A relativistic kinetic energy with a linear-plus-quadratic potential in two dimensions

(a) A particle in two dimensions has H = √(p² + M²) + V with M = 2 and V = r²/4 + r/4 (ħ = c = 1). Enclose its lowest energy E₀ with angular momentum ℓ = 3.
(b) As in (a), with V = 2r² + r/4.
(c) As in (a), with V = 4r² + r/4.

Bounds are rounded outwards (lower ones down, upper ones up). Gaps and percentages come from the rounded numbers as printed.

(a) Writing ψ = r³e^(3iθ)f(r) makes f a radial function in 8 dimensions, on which |p| acts as it does there. As e^(−t|p|) preserves positivity, Barta's |p| ≥ (|p|φ)/φ holds for φ > 0. On the Poisson kernel b(b² + r²)^(−9/2), and on its integral over b, |p| acts as −∂/∂b. By Cauchy–Schwarz, √(p² + M²) ≥ k|p| + M√(1 − k²) for 0 ≤ k ≤ 1.

φ = (9/4 + r²)^(−7/2) gives |p| ≥ (21/2)/(9/4 + r²). With k = 4/5 and U = V + (4/5)((21/2)/(9/4 + r²)),
  (4r² + 9)(U − 139/50) = r⁴ + r³ − 887r²/100 + 9r/4 + 429/50 = r(r − 5/3)²(r + 13/3) + (839/300)(r − 7/4)² + 7r/5400 + 73/4800 ≥ 0
so E₀ ≥ 139/50 + 6/5 = 199/50 = 3.98.

φ = (4 + r²)^(−9/2) gives |p| ≥ (16 − r²/2)/(4 + r²). With k = 4/5 and U = V + (4/5)((16 − r²/2)/(4 + r²)),
  (r² + 4)(U − 283/100) = r⁴/4 + r³/4 − 223r²/100 + r + 37/25 = (r − 8/5)²(r²/4 + 21r/20 + 67/175) + (3/28)(r − 54/25)² ≥ 0
so E₀ ≥ 283/100 + 6/5 = 403/100 = 4.03.

Upper bound. The state f = e^(−a²r²/2) has ⟨H⟩ ≤ √(4a² + 4) + 1/a² + 35√π/(128a), by concavity of the root. That is least near a = 1.19, and a = 5/4 gives E₀ ≤ √41/2 + 16/25 + 7√π/32 < 4.230.

So 4.030 ≤ E₀ ≤ 4.230, a gap of 9.1% of the height above M + min V (2.19). Numerically (uncertified) E₀ ≈ 4.1883. On the same scale the lower bounds 3.980 and 4.030 miss it by 9.5% and 7.2%, and the upper by 1.9%.

(b) φ = (16/25 + r²)^(−7/2) gives |p| ≥ (28/5)/(16/25 + r²). With k = 12/13 and U = V + (12/13)((28/5)/(16/25 + r²)),
  (25r² + 16)(U − 43/8) = 50r⁴ + 25r³/4 − 819r²/8 + 4r + 562/13 = (r − 19/20)²(50r² + 405r/4 + 343/8) + 2(r − 3/2)² + 27r/320 + 1501/41600 ≥ 0
so E₀ ≥ 43/8 + 10/13 = 639/104 > 6.14.

φ = (36/25 + r²)^(−9/2) gives |p| ≥ (48/5 − 5r²/6)/(36/25 + r²). With k = 12/13 and U = V + (12/13)((48/5 − 5r²/6)/(36/25 + r²)),
  (25r² + 36)(U − 219/40) = 50r⁴ + 25r³/4 − 8747r²/104 + 9r + 3177/130 = r(r − 4/5)²(50r + 345/4) + (2277/104)(r − 364/345)² + 991/14950 ≥ 0
so E₀ ≥ 219/40 + 10/13 = 3247/520 > 6.24.

Upper bound. The state f = e^(−a²r²/2) has ⟨H⟩ ≤ √(4a² + 4) + 8/a² + 35√π/(128a), by concavity of the root. That is least near a = 2.11, and a = 2 gives E₀ ≤ 2√5 + 2 + 35√π/256 < 6.72.

So 6.24 ≤ E₀ ≤ 6.72, a gap of 10% of the height above M + min V (4.60). Numerically (uncertified) E₀ ≈ 6.598. On the same scale the lower bounds 6.14 and 6.24 miss it by 10% and 7.8%, and the upper by 2.7%.

(c) φ = (9/16 + r²)^(−7/2) gives |p| ≥ (21/4)/(9/16 + r²). With k = 12/13 and U = V + (12/13)((21/4)/(9/16 + r²)),
  (16r² + 9)(U − 67/10) = 64r⁴ + 4r³ − 356r²/5 + 9r/4 + 2241/130 = r(r − 3/4)²(64r + 100) + (214/5)(r − 135/214)² + 1431/6955 ≥ 0
so E₀ ≥ 67/10 + 10/13 = 971/130 > 7.46.

φ = (225/256 + r²)^(−9/2) gives |p| ≥ (15/2 − 16r²/15)/(225/256 + r²). With k = 12/13 and U = V + (12/13)((15/2 − 16r²/15)/(225/256 + r²)),
  (256r² + 225)(U − 683/100) = 1024r⁴ + 64r³ − 357676r²/325 + 225r/4 + 12249/52 = (r − 7/10)²(1024r² + 7488r/5 + 31092/65) + 16(r − 1/4)² + 649r/6500 + 1117/6500 ≥ 0
so E₀ ≥ 683/100 + 10/13 = 9879/1300 > 7.59.

Upper bound. The state f = e^(−a²r²/2) has ⟨H⟩ ≤ √(4a² + 4) + 16/a² + 35√π/(128a), by concavity of the root. That is least near a = 2.61, and a = 5/2 gives E₀ ≤ √29 + 64/25 + 7√π/64 < 8.14.

So 7.59 ≤ E₀ ≤ 8.14, a gap of 9.2% of the height above M + min V (5.99). Numerically (uncertified) E₀ ≈ 7.989. On the same scale the lower bounds 7.46 and 7.59 miss it by 8.8% and 6.7%, and the upper by 2.5%.